Partition function of an Ising spin glass on a random cubic graph

Spins σ = ±1 on sites a to j have H = −ΣJσσ′ over 15 bonds.
J = 1: ae, bd, cg, ci, de, dj, ef
J = −1: ag, ah, bh, bj, cf, fi, gi, hj
Bound ln Z at kT = 1.

Bounds are rounded outwards (lower ones down, upper ones up), and the gaps between them come from the printed numbers.

As a trial state, keep only the tree ae, ag, ah, bh, cf, ci, de, dj, ef. Correlations multiply along it, with t = tanh(1) = 0.7616, so the other bonds' J⟨σσ⟩ are: bd via hae, t⁴; bj via haed, −t⁵; cg via fea, t⁴; fi via c, t²; gi via aefc, −t⁵; hj via aed, t⁴. Gibbs–Bogoliubov adds (t² + 3t⁴ − 2t⁵)/T to 10 ln 2 + 9 ln cosh(1), so ln Z ≥ 11.912. Retuning the tree's correlations gives 12.299, with ae moving most, to 0.96.

If a random tree contains each bond with probability ρ, then H is the mean of tree models with couplings J/ρ, and convexity bounds ln Z from above. With the two trees
ae, ag, bd, bh, ci, de, dj, fi, gi
ae, ah, bj, cf, cg, dj, ef, gi, hj
equally likely, ln Z ≤ 10 ln 2 + 3 ln cosh(1) + 6 ln cosh(2) ≤ 16.183. Over all 960 spanning trees, ρ is the effective resistance: 1/2 on bj, ci; 67/120 on bd, bh, cf, cg, dj, fi, gi, hj; 3/5 on ae; 11/15 on ag, ah, de, ef. That gives 16.041.

Any n sites can hold Σρ ≤ n − 1, and within that limit the best ρ evens out |J|/ρ. The densest part is the whole graph, with Σ|J| = 15 for nine tree bonds. So ln Z ≤ 10 ln 2 + 9 ln cosh(5/3) ≤ 16.009, whatever the signs.

Splitting Z by the relative signs of some spins merges them into one, which feels the sum of their fields. Each line bounds one branch's ln Z with its own best ρ, after any constant ΣJσσ′/T among the merged spins.
b = j: field 2d − 2h; −1 + 9 ln 2 + 2 ln cosh(2) + 6 ln cosh(5/3) ≤ 13.9398
b = −j: field 0; 1 + 9 ln 2 + 3 ln cosh(5/3) + 2 ln cosh(3/2) + 2 ln cosh(1) ≤ 12.8425
b = j = d: field e − 2h; 1 + 8 ln 2 + ln cosh(2) + 6 ln cosh(5/3) ≤ 13.9217
b = j = −d: field −e − 2h; −3 + 8 ln 2 + ln cosh(2) + 6 ln cosh(5/3) ≤ 9.9217
b = −j = d: field e; 1 + 8 ln 2 + 3 ln cosh(5/3) + 2 ln cosh(3/2) + 2 ln cosh(1) ≤ 12.1494
b = −j = −d: field −e; 1 + 8 ln 2 + 3 ln cosh(5/3) + 2 ln cosh(3/2) + 2 ln cosh(1) ≤ 12.1494
b = j = d = a: field 2e − g − 3h; 1 + 7 ln 2 + ln cosh(3) + ln cosh(2) + 4 ln cosh(7/4) ≤ 13.833
b = j = d = −a: field g − h; 1 + 7 ln 2 + 3 ln cosh(5/3) + 3 ln cosh(1) ≤ 10.180
b = j = −d = a: field −g − 3h; −3 + 7 ln 2 + ln cosh(3) + 3 ln cosh(5/3) + 2 ln cosh(1) ≤ 8.055
b = j = −d = −a: field −2e + g − h; −3 + 7 ln 2 + ln cosh(2) + 4 ln cosh(7/4) + ln cosh(1) ≤ 7.958
b = −j = d = a: field 2e − g − h; 1 + 7 ln 2 + ln cosh(2) + 4 ln cosh(7/4) + ln cosh(1) ≤ 11.958
b = −j = d = −a: field g + h; 1 + 7 ln 2 + 3 ln cosh(5/3) + 3 ln cosh(1) ≤ 10.180
b = −j = −d = a: field −g − h; 1 + 7 ln 2 + 3 ln cosh(5/3) + 3 ln cosh(1) ≤ 10.180
b = −j = −d = −a: field −2e + g + h; 1 + 7 ln 2 + ln cosh(2) + 4 ln cosh(7/4) + ln cosh(1) ≤ 11.958
The table sums Z over these branches and those of further splits, giving each its own retuned tree for the lower bound. The spins are picked greedily for the upper bound, in an untimed search. Gaps are relative to ln Z − 10 ln 2, which by enumeration is 5.544.
spins merged | ln Z ≥ | ln Z ≤ | gap | time
bj | 12.385 | 14.228 | 33% | 0.08 s
bjd | 12.387 | 14.228 | 33% | 0.1 s
bjda | 12.404 | 14.163 | 32% | 0.3 s
bjdah | 12.404 | 14.163 | 32% | 0.4 s
bjdahe | 12.409 | 14.195 | 32% | 0.9 s
bjdahei | 12.461 | 13.064 | 11% | 0.9 s

Of four rings of 3 bonds, bdj, bhj and cgi are frustrated; of two rings of 4 bonds, cfig is frustrated. Enumeration gives the levels −11 (×2), −9 (×10), −7 (×38), −5 (×102), … and ln Z = 12.475. Bethe's choice ρ = 1 gives 13.438, which the bounds already show to be too high. At other temperatures, without branching, ln Z is bounded as follows.
T | tree ≥ | exact | reweighted ≤
4 | 7.23 | 7.37 | 7.70
2 | 8.23 | 8.55 | 9.76
1/2 | 22.77 | 22.79 | 30.71
1/4 | 44.69 | 44.69 | 60.70